Error bounds on the occupation of 8a₁ in H₂AlF

H₂AlF is planar (yz), with Al–F in that order along the twofold axis z. It has Al–H = 1.58 Å, Al–F = 1.67 Å and ∠HAlF = 117°. Ĥ is the Coulomb Hamiltonian of 10 electrons (14 more are frozen) in 9 orbitals: 6a₁² 2b₂² 2b₁² 7a₁² 3b₂² of Hartree–Fock (RHF) in cc-pVDZ, and the span of their 4 most occupied MP2 natural virtuals. Its rounded integrals define a finite-basis problem, not the continuum one. Energies are in mEh, with totals counted from E(RHF) = −342.578 Eh. The Fock levels are 6a₁ −668 (78% on F), 2b₂ −615 (93% on F), 2b₁ −609 (96% on F), 7a₁ −530 (52% on H), 3b₂ −444 (71% on H), 8a₁ 394 (52% on Al), 3b₁ 977, 4b₂ 1022 and 9a₁ 1078. Percentages are uncertified weights of orbitals on sets of like atoms and, below, of vectors in excitations i → a of the RHF determinant (only the largest are listed).

ψ is the lowest of 1408 ¹A₁ states (in C₂v), and A is the occupation of 8a₁, the number of electrons in that orbital. Operators are projected on these states. Enclose ⟨A⟩ in ψ from the means E, a and standard deviations σ, Δ of Ĥ, A in trial states φ: Ritz vectors in the Hartree–Fock determinant's Krylov spaces. A sharp floor under the second level may be used. Bounds are rounded outwards. Widths are taken from the printed bounds; other table entries, intermediate steps and diagnostics use unrounded values.

As an exception, ratios quoted in the text come from the printed numbers. Bounds on sin θ are rounded up, and the worst-case cos θ down.

The one-electron matrix of A has the rounded eigenvalues 0 (×8), 1. Filling the unrounded ones from either end with 5 pairs gives A₋ = 0 ≤ A ≤ A₊ = 2. The determinant is an eigenstate of A, with Δ = 0, and its σ² = 553² is 20% 2b₂ 2b₁ → 3b₁ 4b₂, 18% 6a₁ 2b₁ → 3b₁ 9a₁ and 17% 6a₁ 2b₂ → 4b₂ 9a₁. The second ¹A₁ level (87% 7a₁ → 8a₁), rounded down, is β = 543. A verified Cholesky factorization of Ĥ − β plus a rank-one term proves that only ψ lies below it (this step needs the whole matrix, and is not timed below).

Write ψ = φ cos θ + χ sin θ, with χ ⊥ φ. Any admixture of levels above β adds to the spread of φ's energy, so (Temple, Eckart) tan θ ≤ σ/(β − E), which for Krylov 2 is 173.6/(543 + 91.2): at worst, sin θ = 0.2641 and cos θ = 0.9644. If B ⪰ 0 has mean b in φ, Cauchy–Schwarz gives ⟨B⟩ ≥ ⟨ψ|B|φ⟩²/b ≥ (b cos θ − Δ sin θ)²/b for a positive bracket (Weinhold). Here a = 0.003 and Δ = 0.07332. For B = A the bracket is 0.003×0.9644 − 0.07332×0.2641 = −0.016, which adds nothing to A₋. For B = 2 − A the bracket is 1.997×0.9644 − 0.07332×0.2641 = 1.907, so ⟨A⟩ ≤ 2 − 1.907²/1.997 ≈ 0.18.

The same steps for each trial state, with the milliseconds taken to find it, give:
φ | dimension | ms | E | σ | a | Δ | sin θ ≤ | lower | upper
RHF | 1 | <0.1 | 0.0 | 553 | 0.000 | 0 | 0.714 | A₋ | 1.02
Krylov 2 | 2 | 2 | −91.2 | 174 | 0.003 | 0.0733 | 0.265 | A₋ | 0.18
Krylov 4 | 4 | 4 | −99.1 | 58.1 | 0.011 | 0.144 | 0.0901 | A₋ | 0.054
Krylov 6 | 6 | 6 | −100.0 | 12.9 | 0.017 | 0.176 | 0.0202 | 0.010 | 0.025
Krylov 8 | 8 | 7 | −100.1 | 5.39 | 0.0174 | 0.180 | 0.00838 | 0.0145 | 0.0206
Krylov 12 | 12 | 10 | −100.1 | 0.675 | 0.01742 | 0.180 | 0.00105 | 0.01704 | 0.01781
Krylov 16 | 16 | 13 | −100.1 | 0.0800 | 0.017423 | 0.180 | 0.000125 | 0.017378 | 0.017468

The width at Krylov 16 is 0.52% of 0.0174, the distance from RHF's 0 to the uncertified true 0.0174.

Diagonalization (uncertified) gives E₀ = −100.07 and ⟨A⟩ = 0.0174236, and locates the slack. For some of the trial states, the table compares the bound on sin θ that an exact E₀ would allow with the true value, and then shows what the error χ is made of and how much it changes ⟨A⟩:
φ | E − E₀ | Eckart's √((E − E₀)/(β − E₀)) | true sin θ | χ | unsigned cosine of χ and (A − a)φ | linear term, sin 2θ ⟨χ, Aφ⟩ | ⟨A⟩ − a
Krylov 2 | 8.8 | 0.12 | 0.067 | 74% doubles | 0.78 | 0.0076 | 0.014
Krylov 4 | 0.95 | 0.039 | 0.024 | 67% doubles | 0.73 | 0.0051 | 0.0061
Krylov 6 | 0.079 | 0.012 | 0.0091 | 62% singles | 0.21 | 0.00069 | 0.00079
Krylov 8 | 0.016 | 0.0050 | 0.0042 | 75% singles | 0.0053 | −8.0×10⁻⁶ | 1.1×10⁻⁵
Krylov 12 | 0.00017 | 0.00051 | 0.00037 | 65% singles | 0.0018 | 2.4×10⁻⁷ | 4.0×10⁻⁷

At Krylov 4, the bound on sin θ is 3.8 times the truth: it allows for an error only 643 above E₀, while the root-mean-square excitation is 2380.

With Krylov 16's sin θ ≤ 0.000125, other observables are bounded too:
observable | range | RHF | a | Δ | lower | upper
dipole moment μ_z, Σqz over all charges q, about the centre of nuclear charge (in D) | [−39.4, 28.1] | −1.7821 | −1.6821 | 2.96 | −1.6829 | −1.6813
spatial extent, Σr² over the 10 active electrons, about the centre of nuclear charge (in a₀²) | [59.6, 112.8] | 89.2424 | 89.2308 | 4.98 | 89.2295 | 89.2321

Varying Al–F, with new orbitals, Krylov 16 gives:
Al–F | β − E | σ | sin θ ≤ | range | a | Δ | lower | upper
1.50 Å | 652 | 0.0771 | 0.000119 | [0, 2] | 0.016621 | 0.177 | 0.016578 | 0.016663
1.67 Å | 643 | 0.0800 | 0.000125 | [0, 2] | 0.017423 | 0.180 | 0.017378 | 0.017468
2.00 Å | 605 | 0.0776 | 0.000129 | [0, 2] | 0.020632 | 0.189 | 0.020583 | 0.020681
2.30 Å | 528 | 0.170 | 0.000322 | [0, 2] | 0.02611 | 0.205 | 0.02597 | 0.02624
2.70 Å | 405 | 0.582 | 0.00144 | [0, 2] | 0.0379 | 0.240 | 0.0372 | 0.0387

So ⟨A⟩ rises at each step from 1.50 Å to 2.70 Å.